Stretching zero-point energy of singlet FPbCl

Consider the 2 bonds of singlet FPbCl, leaving out all other motion: 1 is Pb–F (2.059 Å, a = 1.62 Å⁻¹); 2 is Pb–Cl (2.482 Å, a = 1.33 Å⁻¹). With Δrᵢ a bond's extension and aᵢ its Morse parameter, let xᵢ = aᵢΔrᵢ ∈ ℝ, pᵢ = −i∂/∂xᵢ and yᵢ = 1 − exp(−xᵢ). Wilson's kinetic matrix and B3LYP/def2-TZVPP force constants, rounded and without couplings under 0.4%, give symmetric matrices g and f. In cm⁻¹, H = p·gp + y·fy, with

p·gp = 2.54p₁² + 0.996p₂² − 0.052p₁p₂,
y·fy = 26500y₁² + 23600y₂² + 2900y₁y₂.

Bound its lowest eigenvalue E. All claims are about this model, not about experiment.

Bounds, including any figure marked "at least" or "at most", are rounded outwards (lower ones down, upper ones up); within lower bounds, ε and d·η/2 are rounded up, and the bonds' energies down, while the full N is shrunk slightly. The percentages below come from the printed numbers.

Uncoupled, each bond would be a Morse oscillator with energy √(gᵢᵢfᵢᵢ) − gᵢᵢ/4, in all 258.8067 + 153.0664 = 411.8731. Since |2gᵢⱼpᵢpⱼ| ≤ ε(gᵢᵢpᵢ² + gⱼⱼpⱼ²) for ε = |gᵢⱼ|/√(gᵢᵢgⱼⱼ), and likewise for f, paying for the cross terms leaves the shares (0.983, 0.983) of the gᵢᵢ and (0.942, 0.942) of the fᵢᵢ. So E ≥ 249.03 + 147.28 = 396.31, and with one quantum in bond 2 the next level is at least 689.42.

Completing a square with any vector field F(x) gives p·gp ≥ div F − F·g⁻¹F. Take F = N(y − η) for a matrix N with diagonal d, so that div F = Σdᵢ(1 − yᵢ), and put η = f⁻¹d/2. What remains is a quadratic form, and

E ≥ tr N − d·η/2 whenever f − Nᵀg⁻¹N ⪰ 0.

For N = diag(255.1, 149) that matrix has the pivots 873, 18.2, and E ≥ 404.1 − 0.81. The choice N = √(gf) makes the matrix vanish. Its trace is half the sum of the harmonic frequencies 306.0, 518.9, which before their rounding is at least 412.49066. It has d = (259.34, 153.15) and η = (0.00473, 0.00295), whose unrounded values give d·η/2 ≤ 0.83976. A rounded version that passes the test exactly is N = [259.34, 7.44; 1.83, 153.14], which gives 411.640.

From above, take the product of exp(−bᵢ(1 − mᵢ)xᵢ + bᵢyᵢ), with b = (102.1, 153.9) and means ⟨y⟩ = m = (0.00473, 0.00296). Its energy is 205.469 (kinetic) + 205.607 (variances) + 0.840 (m·fm). Ritz's method multiplies it by polynomials in y. Each distance below is to the best opposite bound, 411.651266 or 411.651267, relative to the anharmonic correction 0.83976.

method | bound | distance | time
N diagonal | ≥ 403.29 | 996% | 20 ms
N full (4 entries) | ≥ 411.65090 | 0.044% | 2 ms
degree 0 (1 function) | ≤ 411.92 | 32% | 10 ms
degree 2 (6 functions) | ≤ 411.6523 | 0.12% | 10 ms
degree 4 (15 functions) | ≤ 411.651269 | 0.00036% | 10 ms
degree 6 (28 functions) | ≤ 411.651267 | 0.00012% | 10 ms

Temple's inequality, with the variance 7.295×10⁻⁶ at degree 6 and the next level's bound 689.42, gives E ≥ 411.651266. That beats the full N. So 411.651266 ≤ E ≤ 411.651267 for singlet FPbCl, and the uncoupled value is too high by at least 0.22.

Relative to the diagonal, bonds 1 and 2 are coupled by −0.016 in g and 0.058 in f, and their y's have correlation −0.036 in the Ritz state. Ignoring it costs at most 8.4 from below (N diagonal) and at most 0.27 from above (a product).

Gaps and ratios use the printed bounds unless stated. Intermediate decimals and uncertified values are each rounded from full precision. The final lower bound is from Temple's inequality. The rounded N that is printed proves less.